Casimir bounds for Cr₁₀ as a three-armed dendrimer

All 10 sites are Cr³⁺ (s = 3/2). H = Σ J Sᵢ·Sⱼ over 9 bonds (model values, cm⁻¹):
J = 12 on 1–2, 1–3, 1–4
J = 4 on 2–5, 2–6, 3–7, 3–8, 4–9, 4–10
Bound E₀, the lowest of its 1,048,576 energies, by splitting H into solvable pieces.

Bounds are rounded outwards (lower ones down, upper ones up). Gaps, the slack and its shares come from the printed numbers.

If H is a sum of pieces, E₀ is at least the sum of their lowest eigenvalues. S(A) sums the spins on the sites A, so S(A)² = Σ s(s+1) + 2Σ Sᵢ·Sⱼ. Two such spins of sizes a and b, coupled to c (written a ⊗ b → c), have S(A)·S(B) = [c(c+1) − a(a+1) − b(b+1)]/2. Images are under the 48 symmetries generated by (9 10), (7 8), (3 4)(7 9)(8 10), (5 6) and (2 3)(5 7)(6 8).

Minimizing each bond, E₀ ≥ −3×12×(3/2)×(3/2 + 1) − 6×4×(3/2)×(3/2 + 1) = −225. That would need S₁·S(2,3,4) = −3×3.75 = −11.25, below its minimum −8.25.

A star is a site with some of its neighbours. A linear program shares the couplings among stars:
  8 S₁·S(2,3,4) ≥ −8×(3/2)×(9/2 + 1) = −66
  4 S₂·S(1,5,6) ≥ −4×(3/2)×(9/2 + 1) = −33; likewise S₃·S(1,7,8) and S₄·S(1,9,10)
Pairs in several pieces get their full J: 8 + 4 = 12 on 1–2 (and pairs equivalent by symmetry). So E₀ ≥ −66 − 3×33 = −165.

Any state's mean energy bounds E₀ from above. A collinear state with 2, 3, 4 down satisfies every bond and gives −3×27 − 6×9 = −135. In a coupled state Sᵢ acts as gᵢS(A) (projection theorem), with g = 1 at first. Joining A to B adds the energy K times the product S(A)·S(B), where K = Σ J gᵢgⱼ over the bonds between them:
  Align S(2,3,4) to 9/2: g = 1/3.
  Align S(5…10) to 9: g = 1/6.
  S₁ with S(2,3,4), 3/2 ⊗ 9/2 → 3: product (12 − 3.75 − 24.75)/2 = −8.25, K = 3×12×(1/3) = 12, energy −99; g scales by (3.75 − 8.25)/12 = −3/8 and 11/8.
  S(1,2,3,4) with S(5…10), 3 ⊗ 9 → 6: product (42 − 12 − 90)/2 = −30, K = 6×4×(1/6)×(11/24) = 11/6, energy −55.
So E₀ ≤ −99 − 55 = −154, with S = 6.

method | certified E₀ | relative gap to −159.12
9 bonds | ≥ −225.00 | 41%
+ 16 stars | ≥ −165.00 | 3.7%
+ mixtures of S(A)², S(B)², S(A)·S(B) (0.1 s) | ≥ −165.00 | 3.7%
SDP, ⟨O†O⟩ ≥ 0 for O linear in the spins (7 moments, <0.1 s) | ≥ −225.01 | 41%
SDP, O quadratic (86 moments, 0.1 s) | ≥ −159.66 | 0.34%
collinear | ≤ −135.00 | 15%
coupled | ≤ −154.00 | 3.2%
matrix-product state (41 multiplets kept, S = 6, 1 s) | ≤ −159.12 | 0

Uncertified ⟨Sᵢ·Sⱼ⟩, averaged over images, in the matrix-product state (coupled state in brackets): −2.66 (−2.75) on 1–2, −2.64 (−2.29) on 2–5. The last split's slack, −159.12 + 165 = 5.88, divides among its pieces by how far their means in that state (from unrounded correlations) exceed their minima:
piece | mean | minimum | share with images
4 S₂·S(1,5,6) | −31.745 | −33 | 64%
8 S₁·S(2,3,4) | −63.9 | −66 | 36%